One proton and nine neutrons in the 0h11/2 shell with an attraction in J = 6 pairs alone: bounds on the lowest T = 4 level

One proton and nine neutrons occupy one j = 11/2 orbit, a finite basis of 24 states. In MeV,
H = −n₆,
where n_J counts the pairs of angular momentum J = 0, …, 11 (isospin 1 for even J, 0 for odd). The lowest level thus has as many J = 6 pairs as its quantum numbers permit. Bound E, the lowest of the 152 levels with isospin T = 4 and any total spin I.

Bounds are rounded outwards (lower ones down, upper ones up), and the certificate's collected terms down. Gaps and percentages come from the printed numbers.

⟨H⟩ depends only on the mean n_J ≥ 0, so minimizing it under any conditions that every state obeys bounds E from below. There are 10·9/2 = 45 pairs, so E ≥ 45·(−1) = −45. Written as a sum over pairs, T² fixes Y = n₀ + n₂ + n₄ + n₆ + n₈ + n₁₀ at T(T + 1)/2 + 3·10·8/8 = 40. These sum rules give −40.00, at n₁ = 5 and n₆ = 40.

The square of the rank-k multipole operator (k = 1, …, 11) can't be negative. Recoupled into pairs, it is G_k = 10 + 2 Σ R_k(J) n_J ≥ 0, with R_k(J) = −12(−1)^J{11/2 11/2 J; 11/2 11/2 k} (a 6j symbol). The isovector one (k ≥ 1) is G′_k = 30 + 2 (Σ_(J even) − 3 Σ_(J odd)) R_k(J) n_J ≥ 0. The SO(5) quasi-spin Casimir gives n₀ = [(10 − v)(20 − v)/4 + t(t + 1) − 20]/12 at seniority v and reduced isospin t. State counting allows (v, t) = (2, 1), (2, 0), (4, 2) and (4, 1), with n₀ = 3/2, 4/3, 5/6 and 1/2, so 1/2 ≤ n₀ ≤ 3/2.

Of these 24 inequalities the minimum violates nine. Each step imposes the violated one that raises the bound most. Only the closest runners-up are named, and bounds come from the unrounded minima.
1. G₉ = 10 − (646646 n₀ − 167314 n₁ − 260338 n₂ + 253878 n₃ + 35853 n₄ − 249375 n₅ + 250705 n₆ − 144179 n₇ + 53767 n₈ − 12973 n₉ + 1859 n₁₀ − 121 n₁₁)/323323 is −18.4 there. Imposing G₉ ≥ 0 gives E ≥ −29.15, at n₂ ≈ 10.86, n₅ = 5 and n₆ ≈ 29.14. In its place, G₅ (which was −23) would give −31.04, G₁ (which was −33) would give −32.36 and G₈ (which was −12) would give −36.86.
2. G₁ = 10 − (286 n₀ + 278 n₁ + 262 n₂ + 238 n₃ + 206 n₄ + 166 n₅ + 118 n₆ + 62 n₇ − 2 n₈ − 74 n₉ − 154 n₁₀ − 242 n₁₁)/143 is −39.7 there. Imposing G₁ ≥ 0 gives E ≥ −20.72, at n₂ ≈ 7.61, n₆ ≈ 20.71, n₁₀ ≈ 11.68 and n₁₁ = 5. In its place, G₈ (which was −19) would give −22.98, G₅ (which was −9.4) would give −24.76 and n₀ ≥ 1/2 would give −28.26.
3. G₅ = 10 − (14586 n₀ + 8466 n₁ − 102 n₂ − 5950 n₃ − 5695 n₄ − 307 n₅ + 4953 n₆ + 4269 n₇ − 2445 n₈ − 5625 n₉ + 4851 n₁₀ − 1089 n₁₁)/7293 is −11.0 there. Imposing G₅ ≥ 0 gives E ≥ −16.49, at n₂ ≈ 5.98, n₆ ≈ 16.49, n₈ ≈ 12.02, n₁₀ ≈ 5.51 and n₁₁ = 5. In its place, G₈ (which was −9.5) would give −19.36.
4. Imposing n₀ ≥ 1/2 gives E ≥ −15.19, at n₀ = 1/2, n₂ ≈ 6.09, n₆ ≈ 15.19, n₈ ≈ 12.60, n₁₀ ≈ 5.62 and n₁₁ = 5. In its place, G₈ (which was −11) would give −15.42.
5. G₈ = 10 + (92378 n₀ − 646 n₁ − 47158 n₂ + 4522 n₃ + 36499 n₄ − 15485 n₅ − 25365 n₆ + 36411 n₇ − 22287 n₈ + 7681 n₉ − 1463 n₁₀ + 121 n₁₁)/46189 is −9.80 there. Imposing G₈ ≥ 0 gives E ≥ −14.26, at n₀ = 1/2, n₂ ≈ 4.01, n₄ ≈ 3.85, n₆ ≈ 14.25, n₈ ≈ 5.32, n₉ = 5 and n₁₀ ≈ 12.06. In its place, G′₁ (which was −14) would give −15.05.
Now all 24 hold. For a certificate, subtract the conditions with rounded multipliers, collect terms, and give all 45 pairs the lowest coefficient:
H ≥ H − 0.6386 G₉ − 0.2365 G₁ − 0.4 G₅ − 2.327 (n₀ − 1/2) − 0.1025 G₈ − 0.4918 (Y − 40)
≥ 7.0595 − 0.4736 n₀ + 0.5950 n₁ − 0.4737 n₂ + 0.5586 n₃ − 0.4737 n₄ − 0.2005 n₅ − 0.4736 n₆ − 0.0289 n₇ − 0.4736 n₈ − 0.4736 n₉ − 0.4736 n₁₀ − 0.4605 n₁₁
≥ 7.0595 − 45·0.4737 ≥ −14.26.
Leaving out one group at a time, the linear program falls to −33.72 without the odd-rank G_k, to −15.08 without seniority and to −15.05 without the even-rank G_k, and can spare the G′_k.

Trial states in this sector bound E from above. The best T = 4 vector in 158 determinants (20 ms), with n_J ≈ 0.50, 0.14, 2.78, 0.47, 5.57, 0.78, 10.07, 0.97, 9.52, 1.19, 11.55, 1.45, gives E ≤ −10.07. The best vector's excess of 4.19 MeV over −14.26 comes from the certificate's terms (multiplier times value in the unrounded state), led by 0.6386·1.95 for G₉ (30%), 0.4·2.86 for G₅ (27%), 1.0323·0.465 for n₃ (11%), 0.4448·0.973 for n₇ (10%) and 0.1025·2.83 for G₈ (7%).

For O of the form a†a†a† (T1) or a†a†a (T2), the three-body terms of O†O + OO† ≥ 0 cancel, which leaves 61 matrix conditions on the n_J, of size ≤ 12. Step 5 violates 24, above all T2 at rank 3/2 and isospin 1/2. That one implies −42 n₀ + 34 n₁ + 15 n₂ − 10 n₃ + 28 n₄ + 32 n₅ − 11 n₆ + 75 n₇ + 23 n₈ − 18 n₉ − 18 n₁₀ + 4 n₁₁ ≥ 0, where step 5 has −195, and this cut alone gives −14.00. With all 61, a minimum (uncertified) has n_J ≈ 0.50, 0.04, 2.62, 0.00, 5.35, 1.19, 11.95, 0.91, 8.90, 0.95, 10.69, 1.91.
conditions | E ≥ | gap | time
sum rules | −40.00 | 1367% | <1 ms
linear program | −14.26 | 191% | 6 ms
+ T1 | −13.89 | 174% | 30 ms
+ T2 | −11.95 | 86% | 90 ms
Gaps to the upper bound are shares of the 2.19 MeV of binding below −7.88, the mean energy of all T = 4 states. So −11.95 ≤ E ≤ −10.07 MeV, with the lower bound from the T2 row, whose own certificate isn't printed.

Adding ⟨H⟩ ≤ −10.07 and extremizing each n_J encloses its mean in the true lowest state.
J | linear program | + T1, T2
0 | 0.50 to 1.50 | 0.50 to 1.49
1 | 0.00 to 3.14 | 0.00 to 1.54
2 | 0.00 to 6.58 | 1.82 to 4.75
3 | 0.00 to 3.86 | 0.00 to 1.89
4 | 1.48 to 9.28 | 4.03 to 7.09
5 | 0.00 to 4.59 | 0.00 to 2.63
6 | 10.07 to 14.26 | 10.07 to 11.95
7 | 0.00 to 4.27 | 0.00 to 2.97
8 | 3.96 to 16.12 | 7.19 to 12.38
9 | 0.00 to 5.00 | 0.00 to 3.88
10 | 5.63 to 15.93 | 9.16 to 13.41
11 | 0.00 to 5.00 | 0.00 to 2.82
An average state of this isospin has n₆ = 260/33, so the lowest one has at least 1.2 times as many J = 6 pairs.